Casimir inequalities for a spin-(1, ½, 1, ½, 3/2, 3/2) Heisenberg strip with six sites and one square per cell

Each cell n ∈ ℤ has spins aₙ, bₙ, cₙ, dₙ, fₙ and gₙ of lengths 1, ½, 1, ½, 3/2 and 3/2 (ħ = 1), and

H = Σₙ [aₙ·bₙ + cₙ·dₙ + aₙ·cₙ + bₙ·dₙ + cₙ·fₙ + gₙ·aₙ₊₁ + fₙ·gₙ].

Bound the ground-state energy per cell, e, in exact rationals by adding angular momenta.

Bounds and percentage ranges are rounded outwards (lower ends down, upper ends up). The gap and percentages come from the printed bounds.

Averaged over n, let x = ⟨aₙ·bₙ + cₙ·dₙ⟩/2, y = ⟨aₙ·cₙ⟩, z = ⟨bₙ·dₙ⟩, u = ⟨cₙ·fₙ + gₙ·aₙ₊₁⟩/2 and v = ⟨fₙ·gₙ⟩, so that e = 2x + y + z + 2u + v. A block here is two groups of spins, with one coupling inside each and one between them. The pairs in a group of total length A add up to [A(A + 1) − Σs(s + 1)]/2, and groups of lengths A ≥ B have a scalar product in [−B(A + 1), AB]. A block's lowest level, averaged over its images under the lattice's symmetries, is a linear inequality on the means, and a linear program combines these.

Single bonds give x ≥ −1, y ≥ −2, z ≥ −3/4, u ≥ −5/2 and v ≥ −15/4, so e ≥ −2 − 2 − 3/4 − 5 − 15/4 = −27/2 = −13.5.

Blocks of three spins:
- d₁·(b₁ + c₁) ≥ −½×(3/2 + 1), so x + z ≥ −5/4 (the last optimum had −7/4).
- a₂·(g₁ + c₂) ≥ −1×(5/2 + 1), so y + u ≥ −7/2 (was −9/2).
- g₁·(f₁ + a₂) ≥ −3/2×(5/2 + 1), so u + v ≥ −21/4 (was −25/4).
Then e = x + (x + z) + (y + u) + (u + v) ≥ −1 − 5/4 − 7/2 − 21/4 = −11. An optimal point is x = −1, y = −3/2, z = −1/4, u = −2, v = −13/4.

Blocks of four spins:
- a₂·(g₁ + b₂ + c₂) ≥ −1×(3 + 1), so x + y + u ≥ −4 (was −9/2).
Then e = (x + y + u) + (x + z) + (u + v) ≥ −4 − 5/4 − 21/4 = −21/2 = −10.5. An optimal point is x = −1/2, y = −2, z = −3/4, u = −3/2, v = −15/4. Such blocks of five or six gain nothing in x, y, z, u and v alone.

All two-group blocks of up to six among seven consecutive spins (ordered a₁, b₁, c₁, d₁, f₁, g₁, a₂, …), with 22 unknowns, stay at −21/2.

From above, take products of blocks in which two groups at full length are coupled to their least total spin. The projection theorem gives the moments, and a bond between blocks has their product. Periods of 1 and 2 cells were searched.
- Single spins, repeated every cell: point a₁, d₁, f₁ up and b₁, c₁, g₁ down. Then x = −1/2, y = −1, z = −1/4, u = −3/2 and v = −9/4, so e ≤ −15/2 = −7.5.
- Pairs: nothing lower was found.
- Up to five spins, repeated every cell: couple b₁ + c₁ (spin 3/2) with d₁ to total spin 1, pointing down, so that ⟨b₁·d₁⟩ = −5/12, ⟨c₁·d₁⟩ = −5/6, ⟨bᶻ₁⟩ = −5/12, ⟨cᶻ₁⟩ = −5/6 and ⟨dᶻ₁⟩ = 1/4; couple f₁ + a₂ (spin 5/2) with g₁ to total spin 1, pointing up, so that ⟨f₁·g₁⟩ = −63/20, ⟨g₁·a₂⟩ = −21/10, ⟨fᶻ₁⟩ = 21/20, ⟨aᶻ₂⟩ = 7/10 and ⟨gᶻ₁⟩ = −3/4. Then x = (−7/24 − 5/6)/2 = −9/16, y = −7/12, z = −5/12, u = (−21/10 − 7/8)/2 = −119/80 and v = −63/20, so e ≤ −33/4 = −8.25.

Numerically, weighted clusters of 9 spins certify e ≥ −10.015 (0.2 s for the best cluster tried), and a matrix-product state of bond dimension 32 certifies e ≤ −9.789 (2 s). The gap between the rational bounds −21/2 and −33/4 is 2.25, about 23% of |e| ≈ 9.789. By the numerical bounds, the rational lower bound's own error is 21 to 32% of that gap.

The matrix-product state has x = −0.691, y = −1.133, z = −0.455, u = −1.864 and v = −3.090 (uncertified). Its excess over −21/2, which includes its own error, is the sum of each inequality's slack times its multiplier:

inequality | slack | multiplier | product
x + y + u ≥ −4 | 0.312 | 1 | 0.312
x + z ≥ −5/4 | 0.104 | 1 | 0.104
u + v ≥ −21/4 | 0.296 | 1 | 0.296

These products, from the rounded means, add up to 0.712.

With coupling J on the v bonds, e = 2x + y + z + 2u + Jv. The inequalities above give:

J | optimal x, y, z, u, v | e ≥
0 to 1 | −1/2, −1, −3/4, −5/2, −11/4 | −31/4 − (11/4)J
1 to 4 | −1/2, −2, −3/4, −3/2, −15/4 | −27/4 − (15/4)J